Inner projections for two anyons with statistics parameter 1/2 in a trap, with Rydberg-dressed repulsion

Two anyons in a plane gain the phase exp(iπα), α = 1/2, on exchange, and their wavefunction vanishes at contact. They have H = ½(p₁² + p₂² + r₁² + r₂²) + V in oscillator units, with V = 100/(1 + r⁶) at distance r. E is the second level with relative angular momentum α and an unexcited centre of mass.

Bounds are rounded outwards (lower ones down, upper ones up). Gaps come from the printed numbers.

Write the state as f(r) times the free r^(1/2) exp(−r²/4). On f, H = 5/2 + K + V, and means ⟨…⟩ have the weight r² exp(−r²/2). Here Krᵏ = k rᵏ − k(k + 1) rᵏ⁻², so Kr² = −6 + 2r², Kr³ = −12r + 3r³ and Kr⁴ = −20r² + 4r⁴. Its levels are 0, 2, 4, 6, 8, … ⟨Krᵏ⟩ = 0 and ⟨r⟩ = μ = 2√(2/π) ≈ 1.595769 give ⟨r²⟩ = 3, ⟨r³⟩ = 4μ, ⟨r⁴⟩ = 15, ⟨r⁵⟩ = 24μ, ⟨r⁶⟩ = 105, ⟨r⁷⟩ = 192μ, ⟨r⁸⟩ = 945, ⟨r⁹⟩ = 1920μ, ⟨r¹⁰⟩ = 10395, ⟨r¹¹⟩ = 23040μ, ⟨r¹²⟩ = 135135, ⟨r¹³⟩ = 322560μ and ⟨r¹⁴⟩ = 2027025.

Schwarz's inequality gives V ≥ |g⟩⟨g|/⟨g²/V⟩ for any g. Choosing g = (K − ε)f makes this weaker repulsion solvable: it lifts as many of K's levels above ε as the quadratic form G = ⟨fg⟩ + ⟨g²/V⟩ has negative directions. Try f = 1 − (1/3)r², with Kf = 2 − (2/3)r² and 1/V = (1 + r⁶)/100:
⟨f²⟩ = ⟨1 − (2/3)r² + (1/9)r⁴⟩ = 1 − 2 + 5/3 = 2/3
⟨(1 + r⁶)f²⟩ = ⟨1 − (2/3)r² + (1/9)r⁴ + r⁶ − (2/3)r⁸ + (1/9)r¹⁰⟩ = 1892/3.
So G = (473/75)(ε − 2)² − (2/3)(ε − 2), negative from 2.000 to 2.106. Hence E − 5/2 ≥ 2.105.

At ε = 4.15, two of three levels must be lifted:
f = 1 − 0.541r² + 0.172r³ − 0.01r⁴
g = −0.904 − 2.064r + 1.36315r² − 0.1978r³ + 0.0015r⁴
⟨fg⟩ ≈ −0.5471
⟨g²/V⟩ ≈ 0.4273;
f = 1 + 0.12r² − 2.05r³ + 0.678r⁴
g = −4.87 + 24.6r − 13.818r² + 2.3575r³ − 0.1017r⁴
⟨fg⟩ ≈ ⟨−4.87 + 24.6r − 14.4024r² + 15.293r³ − 55.49172r⁴ + 45.2886r⁵ − 14.21368r⁶ + 1.80687r⁷ − 0.0689526r⁸⟩ ≈ −13.091
⟨g²/V⟩ ≈ ⟨0.237169 − 2.39604r + 7.397473r² − 7.028077r³ + 3.079167r⁴ − 0.7015551r⁵ + 0.3208529r⁶ − 2.400835r⁷ + 7.397577r⁸ − 7.028077r⁹ + 3.079167r¹⁰ − 0.7015551r¹¹ + 0.08368387r¹² − 0.004795155r¹³ + 0.0001034289r¹⁴⟩ ≈ 12.974.
G ≈ [[−0.1198, 0.00559], [0.00559, −0.117]] is negative definite, so E − 5/2 ≥ 4.15. Bazley's projection on 2, 3, 4, 8 and 16 of K's eigenfunctions gives 3.329, 3.968, 3.984, 4.227 and 4.2976.

Building f from the first n of 1, r², r³, …, with Rayleigh–Ritz in the same, encloses E − 5/2. Gaps are relative to V's shift of this level, about 2.30.
n | lower | upper | gap | time
3 | 3.58 | 6.95 | 147% | 0.26 s
4 | 4.15 | 4.33 | 7.8% | 0.13 s
6 | 4.278 | 4.316 | 1.7% | 20 ms
8 | 4.286 | 4.304 | 0.78% | 30 ms
12 | 4.3004 | 4.3028 | 0.10% | 80 ms
16 | 4.30228 | 4.30263 | 0.015% | 0.15 s
24 | 4.302597 | 4.302611 | 0.00061% | 0.33 s
So 6.802597 ≤ E ≤ 6.802611.